Bound states of a network with four attractive vertices and four leads

The wires are AB, AC, AD, DE, DF of length 1; BF of length 2. Half-infinite leads start at A, B, C and D. A continuous ψ has the energy ∫ψ′² + Σαψ(vertex)², with α = −3 at C; α = −2 at A, D and E; α = 2 at B and F. Count the levels λ = −κ² below the continuum, and bound them.

Bounds on λ and κ are rounded outwards (lower ones down, upper ones up), and for the supersolution κ coth κℓ is rounded down and κ/sinh κℓ up. Percentages come from the printed bounds, and are rounded up.

For given vertex values, named after the vertices, the least energy is approached with ψ linear on the wires and nearly constant on the leads:

A² + 7B²/2 − 2C² + D² − E² + 7F²/2 − 2AB − 2AC − 2AD − BF − 2DE − 2DF
= −2(C + A/2)² − (E + D)² + (3/2)(A − 2B/3 − 2D/3)² + (17/6)(B − 4D/17 − 3F/17)² + (20/17)(D − 19F/20)² + (47/20)F².

With two negative squares, there are exactly two negative levels.

Cutting every wire at its midpoint lowers all levels, and forcing ψ = 0 at a vertex's neighbours raises the lowest. Either way, each attractive vertex is left at the centre of a star, whose κ solves one equation.

vertex | cut star | pinned star
A, D | κ[1 + 3 tanh(κ/2)] = 2, κ ≤ 0.889 | unbound: Σ1/ℓ = 3 ≥ 2
C | κ[1 + tanh(κ/2)] = 3, κ ≤ 1.759 | κ[1 + coth(κ)] = 3, κ ≥ 1.41
E | κ[tanh(κ/2)] = 2, κ ≤ 2.4 | κ[coth(κ)] = 2, κ ≥ 1.91

So −5.76 ≤ λ₁ ≤ −3.64.

For given vertex values, the least energy plus κ²∫ψ² is a quadratic form. Its matrix Q has the diagonal α + κ×(leads) + Σκ coth κℓ and the off-diagonals −κ/sinh κℓ. At κ = 1.98, (κ coth κℓ, κ/sinh κℓ) is (2.056, 0.558) for ℓ = 1; (1.981, 0.076) for ℓ = 2. Rounded down and applied to (1, 1, 1, 2, 20, 1), Q gives

A: 6.148×1 − 0.558×(1 + 1 + 2) = 3.916
B: 8.017×1 − 0.558×1 − 0.076×1 = 7.383
C: 1.036×1 − 0.558×1 = 0.478
D: 6.148×2 − 0.558×(1 + 20 + 1) = 0.02
E: 0.056×20 − 0.558×2 = 0.004
F: 6.037×1 − 0.076×1 − 0.558×2 = 4.845

Such a positive vector with no negative row (a supersolution) makes Q positive semidefinite, so λ₁ ≥ −3.9204. In general Q has one negative pivot for each level below −κ². Take the pivots from A to F.

At κ = 1.975 they are 6.13, 7.95, 0.976, 6.08, 0.0012, 3.71, and at 1.974 the negative one is F's −7.3, so −3.9007 ≤ λ₁ ≤ −3.8966.
At κ = 1.479 they are 4.40, 6.49, 0.0031, −0.052, 9.41, 4.63, and at 1.478 the negative ones are D's −7.3 and E's −0.29, so −2.1875 ≤ λ₂ ≤ −2.1844.

Against those upper bounds, κ² of the deepest cut stars overstates the binding energies by at most 48% and 42%, and the supersolution, with κ set just above the numerical ground state's, overstates the first by at most 0.62%.

With R the inverse of the zero-energy form's matrix, changing one α by −1/Rᵥᵥ makes that form singular, and a level passes through zero.

vertex | α | Rᵥᵥ | the count becomes
A | −2 | 82/47 | 3 for α < −211/82 ≈ −2.57
B | 2 | 22/47 | 3 for α < −3/22 ≈ −0.136
C | −3 | −3/47 | 1 for α ≥ 38/3
D | −2 | 58/47 | 3 for α < −163/58 ≈ −2.81
E | −2 | 11/47 | 3 for α < −69/11 ≈ −6.27
F | 2 | 20/47 | 3 for α < −7/20 ≈ −0.350